Low levels of a harmonic trap with a soft Coulomb centre in two dimensions, bounded by tangent power laws

In the continuum in two dimensions, H = −½∇² + V(r) (ħ = 1, unit mass), with V(r) = r²/2 − 4/√(1 + r²). A level (n,ℓ) has n radial nodes and angular momentum ℓ. Bound (0,0), (0,1), (1,0), (1,1), (2,0), (1,2), (0,4), (2,1) and (3,0), with errors relative to each level's kinetic energy.

Bounds are rounded outwards (lower ones down, upper ones up). Errors and gaps come from the printed numbers.

Here V′ = r + 4r/(1 + r²)^(3/2) is positive, and V″ = 1 + 4/(1 + r²)^(3/2) − 12r²/(1 + r²)^(5/2). If V is a convex function of h(r), each tangent c + a h lies below V and bounds every level from below, by min–max. Concavity gives upper bounds. Any contact radius t is valid. The tables round the best t, and give the tangent's a and c, the level in the potential a h, and the bound that results. Errors are measured from the middle of the node count's intervals, in the last table.

For h = −1/r, rV″ + 2V′ = 3r + 12r/(1 + r²)^(3/2) − 12r³/(1 + r²)^(5/2) is positive, so V is convex in h. Then a = t³ + 4t³/(1 + t²)^(3/2) and c = 1.5t² − 4/√(1 + t²) + 4t²/(1 + t²)^(3/2). The Coulomb levels give E ≥ c − 0.5a²/N², with N = n + ℓ + 0.5. This is best where t³V′ = t⁴ + 4t⁴/(1 + t²)^(3/2) equals N².
level | N | t | a | c | level of a h | lower | error
(0,0) | 0.5 | 0.5 | 0.48277 | −2.4872 | −0.4661 | −2.954 | 101%
(0,1) | 1.5 | 0.98 | 2.313 | −0.017 | −1.189 | −1.21 | 43%
(1,0) | 1.5 | 0.98 | 2.313 | −0.017 | −1.189 | −1.21 | 99%
(1,1) | 2.5 | 1.36 | 4.607 | 1.943 | −1.698 | 0.24 | 69%
(2,0) | 2.5 | 1.36 | 4.607 | 1.943 | −1.698 | 0.24 | 97%
(1,2) | 3.5 | 1.68 | 7.280 | 3.698 | −2.163 | 1.53 | 53%
(0,4) | 4.5 | 1.96 | 10.3567 | 5.387 | −2.648 | 2.73 | 17%
(2,1) | 3.5 | 1.68 | 7.280 | 3.698 | −2.163 | 1.53 | 77%
(3,0) | 3.5 | 1.68 | 7.280 | 3.698 | −2.163 | 1.53 | 96%

For h = r², rV″ − V′ = −12r³/(1 + r²)^(5/2) is negative, so V is concave in h. Then a = 0.5 + 2/(1 + t²)^(3/2) and c = −2(2 + 3t²)/(1 + t²)^(3/2). The oscillator gives E ≤ c + M√(0.5a), with M = 4n + 2ℓ + 2. This is best where t³V′ = t⁴ + 4t⁴/(1 + t²)^(3/2) equals 0.25M².
level | M | t | a | c | level of a h | upper | error
(0,0) | 2 | 0.76 | 1.5093 | −3.7676 | 1.7374 | −2.030 | 17%
(0,1) | 4 | 1.18 | 1.0405 | −3.339 | 2.885 | −0.45 | 11%
(1,0) | 6 | 1.53 | 0.8275 | −2.955 | 3.859 | 0.91 | 16%
(1,1) | 8 | 1.82 | 0.7233 | −2.666 | 4.811 | 2.15 | 13%
(2,0) | 10 | 2.1 | 0.6589 | −2.421 | 5.740 | 3.32 | 13%
(1,2) | 10 | 2.1 | 0.6589 | −2.421 | 5.740 | 3.32 | 9.5%
(0,4) | 10 | 2.1 | 0.65894 | −2.4207 | 5.7399 | 3.320 | 3.1%
(2,1) | 12 | 2.3 | 0.6268 | −2.266 | 6.718 | 4.46 | 11%
(3,0) | 14 | 2.5 | 0.6025 | −2.126 | 7.684 | 5.56 | 10%

For h = r, V″ = 1 + 4/(1 + r²)^(3/2) − 12r²/(1 + r²)^(5/2) is positive, so V is convex in h. Then a = t + 4t/(1 + t²)^(3/2) and c = −0.5t² − 4/√(1 + t²) − 4t²/(1 + t²)^(3/2). By scaling, E ≥ c + 0.5ε(2a)^(2/3), where ε is a node-count bound for −∇² + r.
level | ε | t | a | c | level of a h | lower | error
(0,0) | 1.7372 | 0.7 | 2.2395 | −4.5996 | 2.3602 | −2.240 | 9.8%
(0,1) | 2.872 | 1.13 | 2.445596 | −4.7759 | 4.1377 | −0.639 | 2.4%
(1,0) | 3.6702 | 1.43 | 2.50656 | −4.8542 | 5.3752 | 0.521 | 5.4%
(1,1) | 4.493 | 1.73 | 2.597 | −4.999 | 6.738 | 1.73 | 5.0%
(2,0) | 5.1697 | 1.96 | 2.696 | −5.181 | 7.948 | 2.76 | 7.1%
(1,2) | 5.2629 | 2 | 2.716 | −5.220 | 8.131 | 2.91 | 4.9%
(0,4) | 5.429 | 2.1 | 2.76755 | −5.3266 | 8.4939 | 3.167 | 2.2%
(2,1) | 5.8671 | 2.2 | 2.8235 | −5.447 | 9.303 | 3.85 | 7.3%
(3,0) | 6.474 | 2.4 | 2.9462 | −5.729 | 10.560 | 4.83 | 8.9%

A validated node count gives the true levels. They are shown with the gap between the best bounds above, the uncertified kinetic energy and mean radius, and the local power 1 + rV″/V′ there:
level | E between | envelope gap | ⟨T⟩ | ⟨r⟩ | power
(0,0) | −2.1628 and −2.1627 | 27% | 0.786 | 0.703 | 1.32
(0,1) | −0.6057 and −0.6056 | 14% | 1.39 | 1.13 | 1.09
(1,0) | 0.6195 and 0.6196 | 21% | 1.84 | 1.41 | 1.13
(1,1) | 1.846 and 1.847 | 18% | 2.34 | 1.69 | 1.23
(2,0) | 2.960 and 2.961 | 20% | 2.81 | 1.91 | 1.33
(1,2) | 3.048 and 3.049 | 14% | 2.85 | 1.95 | 1.35
(0,4) | 3.2296 and 3.2297 | 5.3% | 2.88 | 2.03 | 1.38
(2,1) | 4.092 and 4.093 | 18% | 3.31 | 2.12 | 1.42
(3,0) | 5.165 and 5.166 | 19% | 3.79 | 2.30 | 1.49

Of the eight steps between these levels in order of energy, the envelopes prove (0,0) < (0,1), (0,1) < (1,0), (1,0) < (1,1), (1,1) < (2,0), (0,4) < (2,1) and (2,1) < (3,0).